Supersymmetric fermions on a graph of six sites and eleven bonds

Spinless fermions may not occupy both ends of a bond, and the bonds are 1–2, 1–3, 1–4, 2–3, 2–4, 2–5, 3–4, 3–5, 4–5, 4–6, 5–6. Pᵢ projects on the states with all neighbours of i empty, and H = Σᵢ λᵢ²Pᵢ + Σ λᵢλⱼ(Pᵢc†ᵢcⱼPⱼ + h.c.), the second sum over bonds. Find the lowest eigenvalue E₀, and the particle numbers N at which it occurs, for
  (a) λ = (1, 1, 1, 1, 1, 1)
  (b) λ = (2, 3, 3, 2, 2, 3)
  (c) λ = (3, 3, 3, 1, 1, 3)
  (d) λ = (1, 2, 2, 1, 1, 1)

(a) Q = Σ λᵢcᵢPᵢ has Q² = 0 and QQ† + Q†Q = H. So H ≥ 0, and Q pairs every state of positive energy with one of the other parity. Counting configurations by N gives Witten's index 1 − 6 + 4 = −1, so E₀ = 0. With kets listing the occupied sites, created in ascending order, Q|i⟩ = λᵢ|∅⟩ and
  Q|15⟩ = −|1⟩ + |5⟩; Q|16⟩ = −|1⟩ + |6⟩; Q|26⟩ = −|2⟩ + |6⟩; Q|36⟩ = −|3⟩ + |6⟩
On N = 1 to 2, Q has the ranks 1, 4, whatever the λ, as rescaling each ket by the product of its λᵢ shows. A sector has as many zero-energy states as configurations, minus the ranks of Q into it and out of it. At N = 1 the number of zero-energy states is 6 − 1 − 4 = 1, namely |1⟩ + |2⟩ + |3⟩ − 5|4⟩ + |5⟩ + |6⟩. On that state Q gives the coefficients 1 + 1 + 1 − 5 + 1 + 1 on |∅⟩, and Q† gives −1 + 1 on |15⟩, −1 + 1 on |16⟩, −1 + 1 on |26⟩, −1 + 1 on |36⟩. All these sums vanish. So E₀ = 0, and it occurs only at N = 1.

(b) Now
  Q|15⟩ = −2|1⟩ + 2|5⟩; Q|16⟩ = −3|1⟩ + 2|6⟩; Q|26⟩ = −3|2⟩ + 3|6⟩; Q|36⟩ = −3|3⟩ + 3|6⟩
On N = 1 to 2, Q has the ranks 1, 4. At N = 1 the number of zero-energy states is 6 − 1 − 4 = 1, namely 4|1⟩ + 6|2⟩ + 6|3⟩ − 35|4⟩ + 4|5⟩ + 6|6⟩. On that state Q gives the coefficients 8 + 18 + 18 − 70 + 8 + 18 on |∅⟩, and Q† gives −8 + 8 on |15⟩, −12 + 12 on |16⟩, −18 + 18 on |26⟩, −18 + 18 on |36⟩. All these sums vanish. So E₀ = 0, and it occurs only at N = 1.

(c) Now
  Q|15⟩ = −|1⟩ + 3|5⟩; Q|16⟩ = −3|1⟩ + 3|6⟩; Q|26⟩ = −3|2⟩ + 3|6⟩; Q|36⟩ = −3|3⟩ + 3|6⟩
On N = 1 to 2, Q has the ranks 1, 4. At N = 1 the number of zero-energy states is 6 − 1 − 4 = 1, namely 3|1⟩ + 3|2⟩ + 3|3⟩ − 37|4⟩ + |5⟩ + 3|6⟩. On that state Q gives the coefficients 9 + 9 + 9 − 37 + 1 + 9 on |∅⟩, and Q† gives −3 + 3 on |15⟩, −9 + 9 on |16⟩, −9 + 9 on |26⟩, −9 + 9 on |36⟩. All these sums vanish. So E₀ = 0, and it occurs only at N = 1.

(d) Now
  Q|15⟩ = −|1⟩ + |5⟩; Q|16⟩ = −|1⟩ + |6⟩; Q|26⟩ = −|2⟩ + 2|6⟩; Q|36⟩ = −|3⟩ + 2|6⟩
On N = 1 to 2, Q has the ranks 1, 4. At N = 1 the number of zero-energy states is 6 − 1 − 4 = 1, namely |1⟩ + 2|2⟩ + 2|3⟩ − 11|4⟩ + |5⟩ + |6⟩. On that state Q gives the coefficients 1 + 4 + 4 − 11 + 1 + 1 on |∅⟩, and Q† gives −1 + 1 on |15⟩, −1 + 1 on |16⟩, −2 + 2 on |26⟩, −2 + 2 on |36⟩. All these sums vanish. So E₀ = 0, and it occurs only at N = 1.